Which of these lower bounds are real? One C–C σ bond and two C–Cl σ bonds of the ethylenechloronium ion with its C1–C2 bond stretched to 1.70 Å

The ethylenechloronium ion (C₂H₄Cl⁺, SMILES C1C[Cl+]1, with its heavy atoms numbered from the left), with its C1–C2 bond stretched from 1.47 to 1.70 Å. Bond lengths in Å: C2–Cl, C1–Cl 1.78. We keep 6 electrons in 6 delocalized RHF/6-31G* orbitals, named by their main parts, and freeze the other 26. Filled in the mean field: 1 = σ(C1–Cl) + σ(C2–Cl) + σ(C1–C2), 2 = σ(C1–Cl) − σ(C2–Cl), 3 = σ(C1–Cl) + σ(C2–Cl) − σ(C1–C2). Empty: 4 = σ*(C1–C2) − σ*(C1–Cl) + σ*(C2–Cl), 5 = σ*(C1–Cl) + σ*(C2–Cl), 6 = σ*(C1–C2).
H = Σ h_pq E_pq + ½ Σ (pq|rs) (E_pq E_rs − δ_qr E_ps), where E_pq = a†_p↑ a_q↑ + a†_p↓ a_q↓. It is defined by these rounded integrals, in millihartree, with h_pq = h_qp and (pq|rs) = (qp|rs) = (rs|pq). Any others are small, and are set to zero.
h11 = −3607, h22 = −2866, h33 = −2752, h44 = −2313, h55 = −2411, h66 = −2368, h13 = −16, h15 = 10, h24 = 39, h26 = −113, h35 = 161, h46 = 95
(11|11) = 624, (11|22) = 467, (11|33) = 456, (11|44) = 423, (11|55) = 487, (11|66) = 492, (22|22) = 490, (22|33) = 345, (22|44) = 387, (22|55) = 416, (22|66) = 350, (33|33) = 490, (33|44) = 406, (33|55) = 399, (33|66) = 500, (44|44) = 422, (44|55) = 407, (44|66) = 433, (55|55) = 440, (55|66) = 425, (66|66) = 572
(12|12) = 64, (13|13) = 66, (14|14) = 22, (15|15) = 79, (16|16) = 68, (23|23) = 28, (24|24) = 77, (25|25) = 35, (26|26) = 18, (34|34) = 52, (35|35) = 40, (36|36) = 89, (45|45) = 94, (46|46) = 30, (56|56) = 27
(11|13) = 8, (11|15) = −9, (11|24) = −16, (11|26) = 41, (11|35) = −58, (11|46) = −34, (22|13) = 55, (22|15) = −45, (22|24) = 52, (22|26) = −4, (22|35) = −48, (22|46) = −40, (33|13) = −64, (33|15) = 39, (33|24) = −49, (33|26) = 27, (33|35) = 5, (33|46) = 27, (44|13) = −8, (44|15) = 25, (44|24) = −30, (44|26) = 17, (44|35) = 8, (55|13) = 15, (55|15) = −8, (55|24) = −13, (55|26) = 22, (55|35) = −28, (55|46) = −19, (66|13) = −78, (66|15) = 76, (66|24) = −73, (66|26) = 48, (66|35) = 3, (66|46) = 15
(12|14) = −20, (12|16) = 40, (12|23) = 38, (12|25) = 9, (12|34) = −21, (12|36) = −29, (12|45) = −56, (12|56) = 25, (13|15) = −52, (13|24) = 34, (13|26) = −14, (13|35) = −18, (13|46) = −23, (14|16) = −27, (14|23) = −9, (14|25) = −23, (14|34) = 18, (14|36) = 15, (14|45) = 32, (14|56) = −17, (15|24) = −57, (15|26) = 24, (15|35) = 33, (15|46) = 7, (16|23) = 17, (16|25) = 30, (16|34) = −37, (16|36) = −64, (16|45) = −58, (16|56) = 37, (23|25) = 5, (23|34) = −19, (23|36) = −19, (23|45) = −38, (23|56) = 7, (24|26) = −28, (24|35) = −36, (24|46) = −17, (25|34) = −31, (25|36) = −29, (25|45) = −37, (25|56) = 14, (26|35) = 2, (26|46) = −4, (34|36) = 55, (34|45) = 58, (34|56) = −9, (35|46) = 21, (36|45) = 63, (36|56) = −23, (45|56) = −29

Several shortcuts offer a lower bound on the lowest singlet level without proving a gap. The aim is to refute each with a trial state, or else to prove it properly. The exact low levels and their states were computed first, by diagonalization. No proof relies on them, but they were used to pose the problem, and help to choose where to start and when to stop. A ket such as |22ud00⟩ is the normalized, spin-adapted configuration with those occupations n1, n2, …, where u and d are single electrons that raise and lower the running spin by ½ (Condon–Shortley phases, creators in orbital order). Numbers are shown rounded, so 0.00 need not be exactly zero, and bounds are rounded outwards. Any number whose inputs aren't all shown comes from unrounded values, and a list of the lowest or largest may stop within a tie.

Setting up
E₁ ≤ E₂ ≤ … are the levels of H on the 175 singlet configurations of 6 electrons.
Measure energies from ⟨222000|H|222000⟩ = 2h11 + 2h22 + 2h33 + (11|11) + (22|22) + (33|33) + 4(11|22) + 4(11|33) + 4(22|33) − 2(12|12) − 2(13|13) − 2(23|23) = −2·3607 − 2·2866 − 2·2752 + 624 + 490 + 490 + 4·467 + 4·456 + 4·345 − 2·64 − 2·66 − 2·28 = −12090. The mean field of |222000⟩, F_pq = h_pq + Σ_r n_r [(pq|rr) − ½(pr|rq)], has F11 = −1267, F22 = −844, F33 = −754, F44 = −32, F55 = 39 and F66 = 141, with the rest at most 2 in size.
The lowest diagonal energies:
  |222000⟩ at 0
  ⟨22ud00|H|22ud00⟩ = F44 − F33 − (33|44) + 2(34|34) = −32 + 754 − 406 + 2·52 = 420
  ⟨22u0d0|H|22u0d0⟩ = F55 − F33 − (33|55) + 2(35|35) = 39 + 754 − 399 + 2·40 = 474
  |2u20d0⟩ at 537

A trial state for E₁
Let ψ be the normalized lowest state in a trial space of selected configurations, with the mean μ (an upper bound), the residual r = (H − μ)ψ and the variance σ² = |r|². Select |222000⟩ and |u2d002⟩. Their matrix's lower triangle:
  |222000⟩: 0
  |u2d002⟩: 90.5, 1570
Then μ = −5.2 and σ² = 72800. Here ψ = 1.00|222000⟩ − 0.06|u2d002⟩. The trial space holds the lowest configuration and the one that couples to it most. It was picked from eight simple trial spaces, favouring those for which the exact level shows that shortcuts fail. If the first level is E and the second is at least β > μ, then ⟨(H − E)(H − β)⟩ ≥ 0 gives Temple's bound E ≥ μ − σ²/(β − μ), whose last term is the loss.

The shortcuts (none of them proved, with Δ = H_ff − μ)
  (a) Temple's formula with the second Ritz value: β = 1575 gives −5.2 − 72800/1580 = −51.3
  (b) Temple's formula with the second diagonal energy: β = 420 gives −5.2 − 72800/425 = −176.5
  (c) Weinstein's μ − σ, as some level lies within σ of μ: −5.2 − √72830 = −275.1
  (d) Second order, doubled for safety, μ − 2 Σ r²/Δ: −5.2 − 2(91²/1035 + 78²/904 + 77²/1147 + …) = −120.2

What could they have missed?
A configuration with coupling r that lies Δ higher should lower a state by the gain √(Δ²/4 + r²) − Δ/2. The gains for ψ add up to 57, as if its residual lay 72800/57 = 1300 above μ, so any β much above 1300 is suspect. But the residual can't warn of a state that ψ barely couples to. Each low configuration, less the gains from those above it:
  |222000⟩: 0 − 63 = −63, with 1.00 in ψ
  |22ud00⟩: 420 − 119 = 301, with r = 0
  |22u0d0⟩: 474 − 101 = 373, with r = 3.5
  |2u20d0⟩: 537 − 147 = 390, with r = 0

To second order, E₁ ≈ −62. So try to prove E₁ > −275.1, which takes a lower bound on E₁.

A lower bound on E₁
The bootstrap bounds an operator from below by writing it, at fixed electron number and spin, as a constant plus spin-summed squares |O|² = O†O of combinations of aa, a†a† or a†a (the P, Q and G conditions). Its certificates are checked exactly but not printed. The bootstrap of H itself gives E₁ ≥ −63. In |222000⟩ the squares add up to 63, with 42 from densities, 12 from spin densities, 5 from hole pairs and the rest from electron pairs. That includes 25 from 141|E_36 − E_16 + 0.6E_34 − 0.5E_25 + 0.2E_63 + …|² and 16 from 175|E_15 − 0.8E_24 + 0.5E_35 + 0.4E_26 − 0.2E_42 + …|².

Hence E₁ ≥ −63, which is above −120.2. So (b), (c) and (d) are true.

To second order, E₁ ≈ −62. So try to prove E₁ < −51.3, which takes an upper bound on E₁.

Improving the trial state for E₁
Each addition cancels its share of σ², but brings new residuals.
Candidates to add:
  |220200⟩: r = 0.998·52 = 52, Δ = 841, gain 3.2, share 4%
  |220u0d⟩: r = 0.998·78 + 0.057·9 = 78, Δ = 904, gain 6.7, share 8%
  |220002⟩: r = 0.998·89 + 0.057·40 = 91.1, Δ = 1035, gain 8.0, share 11%
  |2udud0⟩: r = 0.998·67 = 67, Δ = 978, gain 4.6, share 6%
  |202200⟩: r = 0.998·77 = 77, Δ = 1147, gain 5.1, share 8%
  |u2ud0d⟩: r = −0.998·90.1 + 0.057·100 = −84.2, Δ = 1454, gain 4.9, share 10%
  |ud2ud0⟩: r = 0.998·80 = 80, Δ = 1549, gain 4.1, share 9%
  |022020⟩: r = 0.998·79 = 79, Δ = 1891, gain 3.3, share 9%
This step's goal is to bring the upper bound on E₁ below −51.4. Steps of up to six configurations were tried, but the best of each size falls short of that. Add all but |220200⟩ and |u2ud0d⟩, the best six of these for μ. Then μ = −35.8 and σ² = 32300. Choosing by gain gives μ = −35.8, σ² = 33600. Choosing by share gives μ = −35.7, σ² = 28700.
The largest |r| are 70 on |u2ud0d⟩, 69 on |022002⟩ and 53 on |ud20ud⟩. Totals above each cut:
  above 50: four configurations, gain 8.9, share 46%
  above 30: 11 configurations, gain 19, share 84%
  above 20: 15 configurations, gain 21, share 91%
This step's goal is to bring the upper bound on E₁ below −51.4. Of the cuts on |r| that were tried (50 and 30), take the highest that meets the goal. Add all above 30, which takes the trial space from eight to 19 configurations. Then μ = −53.76 and σ² = 6570.

Hence E₁ ≤ −53.7, which is below −51.3. So (a) is false.

Result
So E₁ lies in [−63, −53.7], a window of 9.3.
  (a) −51.3: false, by at least 2.4
  (b) −176.5: true, with at least 113 to spare
  (c) −275.1: true, with at least 212 to spare
  (d) −120.2: true, with at least 57 to spare
Diagonalization gives E₁ = −57.60 and E₂ = 326 (computed). So (b) reached a true bound from a false β.

A second case: one C–C σ bond and two C–Cl σ bonds of the ethylenechloronium ion with its C1–C2 bond stretched to 1.90 Å

The ethylenechloronium ion (C₂H₄Cl⁺, SMILES C1C[Cl+]1, with its heavy atoms numbered from the left), with its C1–C2 bond stretched from 1.47 to 1.90 Å. Bond lengths in Å: C2–Cl, C1–Cl 1.77. We keep 6 electrons in 6 delocalized RHF/6-31G* orbitals, named by their main parts, and freeze the other 26. Filled in the mean field: 1 = σ(C1–Cl) + σ(C2–Cl) + σ(C1–C2), 2 = σ(C1–Cl) − σ(C2–Cl), 3 = σ(C1–C2). Empty: 4 = σ*(C1–C2) − σ*(C1–Cl) + σ*(C2–Cl), 5 = σ*(C1–C2) + σ*(C1–Cl) − σ*(C2–Cl), 6 = σ*(C1–Cl) + σ*(C2–Cl).
Now H has these integrals:
h11 = −3539, h22 = −2904, h33 = −2578, h44 = −2235, h55 = −2408, h66 = −2373, h13 = 4, h16 = 62, h24 = −24, h25 = −110, h36 = −139, h45 = 38
(11|11) = 618, (11|22) = 485, (11|33) = 416, (11|44) = 396, (11|55) = 473, (11|66) = 489, (22|22) = 490, (22|33) = 338, (22|44) = 368, (22|55) = 386, (22|66) = 423, (33|33) = 461, (33|44) = 410, (33|55) = 445, (33|66) = 383, (44|44) = 421, (44|55) = 420, (44|66) = 394, (55|55) = 502, (55|66) = 428, (66|66) = 442
(12|12) = 81, (13|13) = 42, (14|14) = 10, (15|15) = 66, (16|16) = 85, (23|23) = 26, (24|24) = 54, (25|25) = 46, (26|26) = 40, (34|34) = 95, (35|35) = 58, (36|36) = 28, (45|45) = 38, (46|46) = 64, (56|56) = 59
(11|13) = −10, (11|16) = −39, (11|24) = 11, (11|25) = 35, (11|36) = 51, (11|45) = −16, (22|13) = −41, (22|16) = −47, (22|24) = 43, (22|25) = −18, (22|36) = 32, (22|45) = −45, (33|13) = 50, (33|16) = 43, (33|24) = −37, (33|25) = 44, (33|36) = 2, (33|45) = 47, (44|13) = 14, (44|16) = 29, (44|24) = −30, (44|25) = 28, (44|36) = −12, (44|45) = 19, (55|13) = 42, (55|16) = 53, (55|24) = −30, (55|25) = 59, (55|36) = 17, (55|45) = 26, (66|13) = −10, (66|16) = −15, (66|24) = −4, (66|25) = 26, (66|36) = 22, (66|45) = −12
(12|14) = −5, (12|15) = 45, (12|23) = −39, (12|26) = 16, (12|34) = 38, (12|35) = 30, (12|46) = −51, (12|56) = 50, (13|16) = 40, (13|24) = −20, (13|25) = 23, (13|36) = −2, (13|45) = 30, (14|15) = −10, (14|23) = 4, (14|26) = −16, (14|34) = −9, (14|35) = 3, (14|46) = 12, (14|56) = −9, (15|23) = −14, (15|26) = 39, (15|34) = 55, (15|35) = 48, (15|46) = −41, (15|56) = 58, (16|24) = −50, (16|25) = 44, (16|36) = −26, (16|45) = 25, (23|26) = −10, (23|34) = −26, (23|35) = −13, (23|46) = 32, (23|56) = −19, (24|25) = −42, (24|36) = 27, (24|45) = −25, (25|36) = −9, (25|45) = 19, (26|34) = 45, (26|35) = 24, (26|46) = −34, (26|56) = 32, (34|35) = 61, (34|46) = −64, (34|56) = 48, (35|46) = −34, (35|56) = 41, (36|45) = −8, (46|56) = −46

Several shortcuts offer a lower bound on the lowest singlet level without proving a gap. The aim is to refute each with a trial state, or else to prove it properly. Again the exact levels and states were used to pose the problem, and help to choose where to start and when to stop.

Setting up
E₁ ≤ E₂ ≤ … are the levels of H on the 175 singlet configurations of 6 electrons.
Measure energies from ⟨222000|H|222000⟩ = 2h11 + 2h22 + 2h33 + (11|11) + (22|22) + (33|33) + 4(11|22) + 4(11|33) + 4(22|33) − 2(12|12) − 2(13|13) − 2(23|23) = −2·3539 − 2·2904 − 2·2578 + 618 + 490 + 461 + 4·485 + 4·416 + 4·338 − 2·81 − 2·42 − 2·26 = −11815. The mean field of |222000⟩ has F11 = −1242, F22 = −875, F33 = −677, F44 = −46, F55 = 30 and F66 = 64, with the rest at most 2 in size.
The lowest diagonal energies:
  |222000⟩ at 0
  ⟨22u0d0|H|22u0d0⟩ = F55 − F33 − (33|55) + 2(35|35) = 30 + 677 − 445 + 2·58 = 378
  ⟨22ud00|H|22ud00⟩ = F44 − F33 − (33|44) + 2(34|34) = −46 + 677 − 410 + 2·95 = 411
  ⟨22u00d|H|22u00d⟩ = F66 − F33 − (33|66) + 2(36|36) = 64 + 677 − 383 + 2·28 = 414
  |2u2d00⟩ at 569

A trial state for E₁
Select |222000⟩ and |220200⟩. Their matrix's lower triangle:
  |222000⟩: 0
  |220200⟩: 95, 694
Then μ = −12.77 and σ² = 72300. Here ψ = 0.99|222000⟩ − 0.13|220200⟩. The trial space holds the lowest configuration and the one that couples to it most. It was picked from eight simple trial spaces, favouring those for which the exact level shows that shortcuts fail.

The shortcuts (none of them proved, with Δ = H_ff − μ)
  (a) Temple's formula with the second Ritz value: β = 706.77 gives −12.77 − 72300/719.5 = −113.3
  (b) Temple's formula with the second diagonal energy: β = 378 gives −12.8 − 72300/390.8 = −197.8
  (c) Weinstein's μ − σ, as some level lies within σ of μ: −12.8 − √72300 = −281.7
  (d) Second order, doubled for safety, μ − 2 Σ r²/Δ: −12.8 − 2(88²/713 + 74²/929 + 77²/1291 + …) = −134.3

What could they have missed?
The gains for ψ add up to 60, as if its residual lay 72300/60 = 1200 above μ, so any β much above 1200 is suspect. Each low configuration, less the gains from those above it:
  |222000⟩: 0 − 77 = −77, with 0.99 in ψ
  |22u0d0⟩: 378 − 144 = 234, with r = 0
  |22ud00⟩: 411 − 105 = 306, with r = 0
  |22u00d⟩: 414 − 103 = 311, with r = 11

To second order, E₁ ≈ −73. So try to prove E₁ > −281.7, which takes a lower bound on E₁.

A lower bound on E₁
The bootstrap of H itself gives E₁ ≥ −74. In |222000⟩ the squares add up to 74, with 51 from densities, 15 from spin densities, 4 from hole pairs and the rest from electron pairs. That includes 35 from 114|E_15 + E_34 + 0.7E_35 + 0.7E_26 + 0.3E_43 + …|² and 16 from 193|E_16 − 0.7E_24 + 0.6E_25 − 0.3E_36 − 0.12E_42 + …|².

Hence E₁ ≥ −74, which is above −113.3. So (a), (b), (c) and (d) are true. From here, aim for a window of at most 20 on E₁.

Improving the trial state for E₁
Candidates to add:
  |220ud0⟩: r = 0.991·86 + 0.13·18 = 88, Δ = 713, gain 11, share 11%
  |220020⟩: r = 0.991·58 − 0.133·38 = 52.4, Δ = 726, gain 3.8, share 4%
  |2udu0d⟩: r = −0.991·72 − 0.133·19 = −73.9, Δ = 929, gain 5.8, share 8%
  |2uu0dd⟩: r = 0.991·57.16 = 56.65, Δ = 961, gain 3.3, share 4%
  |u2udd0⟩: r = 0.991·90 − 0.133·95 = 76.6, Δ = 1291, gain 4.5, share 8%
  |u2dud0⟩: r = −0.991·58 − 0.13·5 = −58.1, Δ = 1222, gain 2.8, share 5%
  |u2d020⟩: r = −0.991·68 = −67, Δ = 1240, gain 3.6, share 6%
  |ud2u0d⟩: r = 0.991·66 = 65, Δ = 1590, gain 2.7, share 6%
  |ud20ud⟩: r = −0.991·83 = −82.3, Δ = 1624, gain 4.2, share 9%
  |022002⟩: r = 0.991·85 = 84, Δ = 1899, gain 3.7, share 10%
Add all but |2uu0dd⟩, |u2udd0⟩ and |ud2u0d⟩, the best seven of these for μ. Then μ = −46.1 and σ² = 31400. Choosing by gain gives μ = −45.9, σ² = 31900.
Candidates to add:
  |202200⟩: r = 52, Δ = 1251, gain 2.2, share 9%
  |202ud0⟩: r = −61.5, Δ = 1320, gain 2.9, share 12%
  |202020⟩: r = 48.5, Δ = 1396, gain 1.7, share 7%
  |u2udd0⟩: r = 56, Δ = 1325, gain 2.4, share 10%
  |ud2u0d⟩: r = 60, Δ = 1624, gain 2.2, share 11%
  |022020⟩: r = 65.2, Δ = 1950, gain 2.2, share 14%
This step's goal is to bring the window on E₁ below 18.4. Steps of fewer configurations were tried first, but the best of each size falls short of that. Add all but |202020⟩ and |022020⟩, the best four of these for μ. Then μ = −56.399 and σ² = 18000. Choosing by gain gives μ = −55.6, σ² = 18400.

Result
So E₁ lies in [−74, −56.3], a window of 17.7.
  (a) −113.3: true, with at least 39 to spare
  (b) −197.8: true, with at least 123 to spare
  (c) −281.7: true, with at least 207 to spare
  (d) −134.3: true, with at least 60 to spare
Diagonalization gives E₁ = −68.18 and E₂ = 256 (computed). So (a) and (b) reached a true bound from a false β.